Ising model on the hcp lattice, with J₁, J₁′, J₂, J₄′ and J₅

The infinite hcp lattice consists of the integer points (x, y, z) with x − y ≡ 0 mod 3 for even z and x − y ≡ 1 mod 3 for odd z, with metric R² = x² + xy + y² + 2z². Each site has a spin σ = ±1, and H = Σ J σᵢσⱼ, counting each pair once, with couplings labelled by symmetry class.

class | R² | example | pairs per site
1 | 3 | (0,0,0) to (1,1,0), Δz = 0 | 3
1′ | 3 | (0,0,0) to (1,0,1), Δz = ±1 | 3
2 | 6 | (0,0,0) to (0,2,1) | 3
4′ | 9 | (0,0,0) to (3,0,0), Δz = 0 | 3
5 | 11 | (0,0,0) to (1,1,2) | 6

Bound the ground-state energy per site, E₀, for (J₁, J₁′, J₂, J₄′, J₅) = (5, 4, −1, −1, −1), (−5, −1, −2, 1, 1), (3, 2, −2, 2, −2) and (5, −4, −2, 1, −1).

With spatial averages C = ⟨σᵢσⱼ⟩, the energy per site is E = 3J₁C₁ + 3J₁′C₁′ + 3J₂C₂ + 3J₄′C₄′ + 6J₅C₅. An inequality that holds in every state of a small cluster can be averaged over all the cluster's symmetry images. That makes it a linear constraint on these moments in any configuration, periodic or not. Below, a, b, c, … are the values on a cluster's sites, in order, and brackets give the classes of their pairs. Each step adds a constraint that the last optimum violates, and minimizes E again. The steps were picked from a wider search, with the final certificate known.

For (5, 4, −1, −1, −1), E = 15C₁ + 12C₁′ − 3C₂ − 3C₄′ − 6C₅. Term by term, E ≥ −39 at the moments (C₁, C₁′, C₂, C₄′, C₅) = (−1, −1, 1, 1, 1).
On the equilateral triangle a (0,0,0), b (1,1,0), c (1,0,1) [ab in class 1; ac, bc in 1′], ⟨(a+b+c)²⟩ = 3 + 2C₁ + 4C₁′ ≥ 1, as the sum is odd, so L₁ = 1 + C₁ + 2C₁′ ≥ 0. It was −2 at the last optimum; now linear programming gives E ≥ −27 at (−1, 0, 1, 1, 1).
On the equilateral triangle a (0,0,0), b (1,1,0), c (−1,2,0) [all pairs in class 1], (a+b+c)² ≥ 1 gives L₂ = 1 + 3C₁ ≥ 0. It was −2; now E ≥ −21 at (−1/3, −1/3, 1, 1, 1).
On (0,0,0), (3,0,0), (1,0,1) [ac in 1′; bc in 2; ab in 4′], (a−b+c)² ≥ 1 gives L₃ = 1 + C₁′ − C₂ − C₄′ ≥ 0. It was −4/3; now E ≥ −17 at (−1/3, −1/3, 1, −1/3, 1).
On (0,0,0), (−1,2,0), (1,1,2) [ab in 1; ac, bc in 5], (a+b−c)² ≥ 1 gives L₄ = 1 + C₁ − 2C₅ ≥ 0. It was −4/3; now E ≥ −13 at (−1/3, −1/3, 1, −1/3, 1/3).
On a (1,0,−1), b (0,0,0), c (3,0,0), d (2,1,1), e (0,2,1) [de in 1; ab, cd in 1′; ac, be in 2; bd, ce in a further class 4, with R² = 9; bc in 4′; ad, ae in 5], ⟨(c+d+e−a−b)²⟩ = 5 + 2C₁ + 4C₁′ − 4C₂ − 2C₄′ − 4C₅ ≥ 1, so L₅ = 2 + C₁ + 2C₁′ − 2C₂ − C₄′ − 2C₅ ≥ 0. It was −4/3, but (−1/3, −1/3, −1/3, 1, 1/3) still reaches −13.
On a (0,0,0), b (1,1,0), c (−1,2,0), d (1,0,1), e (0,2,1) [ab, ac, bc, de in 1; ad, bd, be, ce in 1′; ae, cd in 2], ⟨(a+b+c+d+e)²⟩ = 5 + 8C₁ + 8C₁′ + 4C₂ ≥ 1, so L₆ = 1 + 2C₁ + 2C₁′ + C₂ ≥ 0. It was −2/3; now E ≥ −11 at (−1/3, −1/3, 1/3, 1/3, 0).
The certificate is E + 11 = 2L₂ + 3L₅ + 3L₆, in which no term is negative. From above, a search of periodic cells suggests σ = −1 only where 2x − z ≡ 0, 3, 5 mod 6 (6-site cell). Per cell 12 of 18, 10 of 18, 10 of 18, 0 of 18 and 12 of 36 pairs are antiparallel, and the moments are (−1/3, −1/9, −1/9, 1, 1/3), so E₀ = −11.
Relative to the ordering energy (a uniformly random configuration’s energy minus this one’s), 11, the gap went 255%, 145%, 91%, 55%, 18%, 18%, 0, and dropping one constraint reopens it to 36% (L₂), 18% (L₅) or 18% (L₆). The simpler choice of σ = −1 only where x + y ≡ 0 mod 2 (4-site cell, B19 order) has moments (−1/3, −1/3, 1, −1/3, −1/3), so the certificate's nonzero term is L₆ = 2/3, and it lies 3·(2/3) = 2 above the lower bound.

For (−5, −1, −2, 1, 1), E = −15C₁ − 3C₁′ − 6C₂ + 3C₄′ + 6C₅. With L₁ to L₆, E ≥ −33 at (1, 1, 1, −1, −1).
On (0,0,0), (3,0,0), (1,1,0) [ac, bc in 1; ab in 4′], (a+b−c)² ≥ 1 gives L₇ = 1 − 2C₁ + C₄′ ≥ 0. It was −2; now E ≥ −27 at (1, 1, 1, 1, −1).
On (0,2,−1), (0,0,0), (1,0,1) [bc in 1′; ab in 2; ac in 5], (a−b+c)² ≥ 1 gives L₈ = 1 − C₁′ − C₂ + C₅ ≥ 0. It was −2; now E ≥ −18 at (1, 0, 0, 1, −1).
The certificate is E + 18 = (3/2)L₃ + (9/2)L₇ + (9/2)L₈ + 6(1 − C₁) + (3/2)(1 + C₅). Take σ = −1 only where z ≡ 0, 3 mod 4 (4-site cell). Per cell 0 of 12, 6 of 12, 6 of 12, 0 of 12 and 24 of 24 pairs are antiparallel, which matches the optimum, so E₀ = −18.
Relative to the ordering energy, 18, the gap went 83%, 50%, 0, and dropping one constraint reopens it to 17% (L₃), 50% (L₇) or 50% (L₈). As C₄′ = 1 + L₇ − 2(1 − C₁), and C₄′ ≤ 1 always, any configuration within ε of E₀ has 1 − (1/3)ε ≤ C₄′ ≤ 1.

For (3, 2, −2, 2, −2), E = 9C₁ + 6C₁′ − 6C₂ + 6C₄′ − 12C₅. With L₁ to L₈, E ≥ −19 at (−1/3, −1/3, 2/3, −1, 1/3).
On the sites of L₈, (b+c−a)² ≥ 1 gives L₉ = 1 + C₁′ − C₂ − C₅ ≥ 0. It was −1/3; now E ≥ −17 at (−1/3, −1/3, 1/3, −1, 1/3).
On (0,0,0), (3,0,0), (0,3,0) [all pairs in class 4′], (a+b+c)² ≥ 1 gives L₁₀ = 1 + 3C₄′ ≥ 0. It was −2; now E ≥ −13 at (−1/3, −1/3, 1/3, −1/3, 1/3).
On a (2,−1,0), b (1,1,0), c (−1,2,0), d (2,2,0), e (1,0,1), f (2,1,1), g (0,2,1), k (0,0,2), l (3,0,2), m (1,1,2), o (0,3,2), add these lines, whose means follow the arrows:
  4(ef + eg + fg) + 3(ab + bc + bd + km + lm + mo) → 30C₁
  4(be + bf + bg + em + fm + gm) → 24C₁′
  −2(af + ce + dg + el + fo + gk) → −12C₂
  2(ac + ad + cd + kl + ko + lo) → 12C₄′
  −2(ak + al + ck + co + dl + do) − 3(am + bk + bl + bo + cm + dm) → −30C₅
Over 2¹¹ states the least sum is −24, so L₁₁ = 4 + 5C₁ + 4C₁′ − 2C₂ + 2C₄′ − 5C₅ ≥ 0. It was −2; now E ≥ −109/9 at (−5/27, 11/27, 1, −1/3, 11/27).
On the sites of L₁₁, add:
  ab + bc + bd + km + lm + mo → 6C₁
  −2(af + ce + dg + el + fo + gk) → −12C₂
  2(ac + ad + cd + kl + ko + lo) → 12C₄′
  −(am + bk + bl + bo + cm + dm) − 2(ak + al + ck + co + dl + do) → −18C₅
Over 2¹¹ states the least sum is −12, so L₁₂ = 2 + C₁ − 2C₂ + 2C₄′ − 3C₅ ≥ 0. It was −56/27; now E ≥ −9 at (−1/3, −1/3, 1, −1/3, −1/3).
The certificate is E + 9 = (3/2)L₁₁ + (3/2)L₁₂. Take σ = −1 only where x + y ≡ 0 mod 2 (4-site cell, B19 order). Per cell 8 of 12, 8 of 12, 0 of 12, 8 of 12 and 16 of 24 pairs are antiparallel, which matches the optimum, so E₀ = −9.
Relative to the ordering energy, 9, the gap went 111%, 89%, 44%, 35%, 0, and dropping one constraint reopens it to 19% (L₁₁) or 35% (L₁₂). For general couplings the multipliers are (6J₁ − 5J₁′ + 4J₅)/6 on L₂, (J₁′ + 3J₄′ + 4J₅)/3 on L₁₀, 3J₁′/4 on L₁₁, (−5J₁′ − 8J₅)/4 on L₁₂ and J₁′ − 3J₂ + 4J₅ on (1 − C₂). Varying J₂ alone, the proof holds for J₂ ≤ −2. Above −2 the structure is beaten by σ = −1 only where 2x + 2y + z ≡ 0, 3 mod 4 (4-site cell), with moments (−1/3, 0, 0, −1/3, 1/3).

For (5, −4, −2, 1, −1), E = 15C₁ − 12C₁′ − 6C₂ + 3C₄′ − 6C₅. With L₁ to L₁₂, E ≥ −21 at (−1/3, 1, 1/3, 0, 1/3).
On a (2,−1,0), b (0,0,0), c (1,1,0), d (−1,2,0), e (1,0,1), f (−1,1,1), g (0,2,1), k (0,0,2), l (1,1,2), add:
  2kl + ab + ac + bc + bd + cd + ef + eg + fg → 10C₁
  −(ae + be + bf + ce + cg + fk + gl) → −7C₁′
  −(bg + cf + de + fl + gk) → −5C₂
  3ad → 3C₄′
  −2(ak + al + dk + dl) → −8C₅
Over 2⁹ states the least sum is −7, so L₁₃ = 7 + 10C₁ − 7C₁′ − 5C₂ + 3C₄′ − 8C₅ ≥ 0. It was −23/3; now E ≥ −14 at (−1/3, 1, −1/3, −1/3, −1/3).
On a (1,0,−1), b (2,1,−1), c (0,2,−1), d (2,−1,0), e (0,0,0), f (3,0,0), g (1,1,0), k (−1,2,0), l (2,2,0), m (0,3,0), o (1,0,1), p (2,1,1), r (0,2,1), s (1,1,2), add:
  6(dg + eg + fg + gk + gl + gm) + 4(ab + ac + bc + df + ek + lm) + 2(de + fl + km + op + or + pr) → 72C₁
  2(os + ps + rs) − 2(go + gp + gr) − 4(ad + ae + ag + bf + bg + bl + cg + ck + cm + do + eo + fp + kr + lp + mr) → −60C₁′
  −3(af + ak + bd + bm + ce + cl + dp + er + fo + ko + lr + mp) → −36C₂
  6(dk + dl + ef + em + fm + kl) → 36C₄′
  −2(ap + ar + bo + br + co + cp) − 4(ds + es + fs + ks + ls + ms) → −36C₅
  2(ao + bp + cr) − 6gs → 0, in a further class 3, with R² = 8
Over 2¹⁴ states the least sum is −48, so L₁₄ = 4 + 6C₁ − 5C₁′ − 3C₂ + 3C₄′ − 3C₅ ≥ 0. It was −2; now E ≥ −96/7 at (−1/3, 1, −1/21, 19/21, −1/21).
On a cluster of 11 sites, optimized weights (not listed), checked on all 2¹¹ states, give L₁₅ = 6 + 12C₁ − 9C₁′ − 5C₂ + 2C₄′ − 4C₅ ≥ 0. It was −100/21; now E ≥ −64/7 at (1/21, 1, −1, −5/21, 11/21).
On a (1,0,−1), b (2,1,−1), c (0,2,−1), d (2,−1,0), e (0,0,0), f (3,0,0), g (1,1,0), k (−1,2,0), l (2,2,0), m (0,3,0), o (3,−1,1), p (1,0,1), r (−1,1,1), s (2,1,1), t (0,2,1), u (1,3,1), v (1,1,2), add:
  7(ps + pt + st) + 5(df + ek + lm) + 4(ab + ac + bc) + 3(dg + eg + fg + gk + gl + gm + op + os + pr + rt + su + tu) + 2(de + fl + km) → 90C₁
  −2(ag + bg + cg + do + er + fo + kr + lu + mu) − 3(ad + ae + bf + bl + ck + cm + dp + ep + fs + kt + ls + mt) − 7(gp + gs + gt) → −75C₁′
  −2(af + ak + bd + bm + ce + cl + ds + et + fp + kp + lt + ms) − 3(go + gr + gu) → −33C₂
  3(ot + pu + rs) + dk + dl + ef + em + fm + kl → 15C₄′
  −(ao + ar + bo + bu + cr + cu) − 2(dv + ev + fv + kv + lv + mv) − 3(as + at + bp + bt + cp + cs) → −36C₅
Over 2¹⁷ states the least sum is −47, so L₁₆ = 47 + 90C₁ − 75C₁′ − 33C₂ + 15C₄′ − 36C₅ ≥ 0. It was −92/7; now E ≥ −8 at (−1/3, 0, 0, −1/3, 1/3).
The certificate is E + 8 = (1/29)L₁₀ + (3/29)L₁₂ + (3/29)L₁₄ + (12/29)L₁₅ + (3/29)L₁₆. Take σ = −1 only where 2x + 2y + z ≡ 0, 3 mod 4 (4-site cell). Per cell 8 of 12, 6 of 12, 6 of 12, 8 of 12 and 8 of 24 pairs are antiparallel, which matches the optimum, so E₀ = −8.
Relative to the ordering energy, 8, the gap went 163%, 75%, 71%, 14%, 0, and dropping one constraint reopens it to 0.46% (L₁₄), 5.3% (L₁₅) or 14% (L₁₆). Dropping just L₁₀ or L₁₂ costs nothing. The simpler choice of σ = +1 everywhere has moments (1, 1, 1, 1, 1), so the certificate's nonzero terms are L₁₀ = 4, L₁₄ = 2, L₁₅ = 2 and L₁₆ = 8, and it lies (1/29)·4 + (3/29)·2 + (12/29)·2 + (3/29)·8 = 2 above the lower bound.

The searches whose results were kept took 2 s.